A particle in a convex hexagon

The vertices are A(0, 0), B(7, 0), C(8, 2), D(7, 4), E(3, 7) and F(0, 5). Bound the lowest eigenvalue λ of the continuum −∇² with hard walls.

Bounds are rounded outwards (lower ones down, upper ones up), and mean energies are rounded up. Gaps and errors come from the printed bounds.

Each side has a linear function d that vanishes on it, and a point's distance from it is d/|∇d|.

side | function | length | value at (3, 3) | length/distance
AB | d₁ = y | 7 | 3 | 7/3
BC | d₂ = y + 14 − 2x | √5 | 11 | 5/11
CD | d₃ = 18 − 2x − y | √5 | 9 | 5/9
DE | d₄ = 37 − 3x − 4y | 5 | 16 | 25/16
EF | d₅ = 2x + 15 − 3y | √13 | 12 | 13/12
FA | d₆ = x | 5 | 3 | 5/3

The area is S = 42, the perimeter P = 25.078, and the last column adds up to Q = 7.6559. As 4d₁ + d₄ + 3d₆ = 37, the inradius is R ≤ 37/(4 + 5 + 3) ≤ 3.084. With j = 2.4048255… the first zero of J₀, the classical inequalities for convex regions give:

name | inequality | bound
Hersch | λ ≥ (π/2R)² | 0.2594
Makai | λ ≥ (πP/4S)² | 0.2199
Faber–Krahn | λ ≥ πj²/S | 0.4325
Pólya–Szegő | λ ≤ j²Q/2S | 0.5271
Pólya | λ ≤ (πP/2S)² | 0.8797

Next, |∇ψ|² = (∂yψ)² + (∂xψ)². The longest chords in these directions are 7×(0, 1) (between E and (3, 0)) and 8×(1, 0) (between C and (0, 2)). On a chord t×v, the squared derivative along v costs at least π²/t², so λ ≥ π²(1/49 + 1/64) ≥ 0.3556.

Barta's bound is the infimum of −∇²φ/φ for a positive φ. With φ = d₁^0.8 d₂^0.5 d₃^0.1 d₄^0.9 d₅^0.4 d₆^0.8 that ratio is

0.16/d₁² + 1.25/d₂² + 0.45/d₃² + 2.25/d₄² + 3.12/d₅² + 0.16/d₆² − 0.8/(d₁d₂) + 0.16/(d₁d₃) + 5.76/(d₁d₄) + 1.92/(d₁d₅) − 0.3/(d₂d₃) − 1.8/(d₂d₄) + 2.8/(d₂d₅) + 1.6/(d₂d₆) − 1.8/(d₃d₄) + 0.08/(d₃d₅) + 0.32/(d₃d₆) − 4.32/(d₄d₅) + 4.32/(d₄d₆) − 1.28/(d₅d₆).

Exact Bernstein coefficients on 13 triangles show it to be at least 0.322. At (3.4, 3.1), where d = (3.1, 10.3, 8.1, 14.4, 12.5, 3.4), it is 0.3226. This bound is below Faber–Krahn's.

Crouzeix–Raviart elements prove λ₂ ≥ 1.02, so Temple's bound is mean − variance/(1.02 − mean). The trial states are d₁d₂d₃d₄d₅d₆ times a polynomial. The mean energy and variance below belong to the polynomial that is best for Temple, and Rayleigh's upper bound has its own.

degree | terms | mean | variance | Temple | Rayleigh | gap/Rayleigh | time
0 | 1 | 0.5593 | 0.10884 | 0.3230 | 0.5593 | 42% | 8 ms
1 | 3 | 0.5083 | 0.05092 | 0.4087 | 0.4934 | 17% | 9 ms
2 | 6 | 0.5270 | 0.0559 | 0.4136 | 0.4838 | 15% | 10 ms
4 | 15 | 0.5320 | 0.04486 | 0.4400 | 0.4772 | 7.8% | 20 ms
6 | 28 | 0.5348 | 0.0406 | 0.4511 | 0.4755 | 5.1% | 30 ms
8 | 45 | 0.5370 | 0.03832 | 0.4576 | 0.47488 | 3.6% | 50 ms

Lehmann–Goerisch with 646 quintic finite-element functions gives 0.4744693 ≤ λ ≤ 0.4744696. Measured from the latter, Temple's error at degree 8 is about 41 times Rayleigh's. At D, with 153.4°, ψ grows as r^1.17, but these polynomials as r².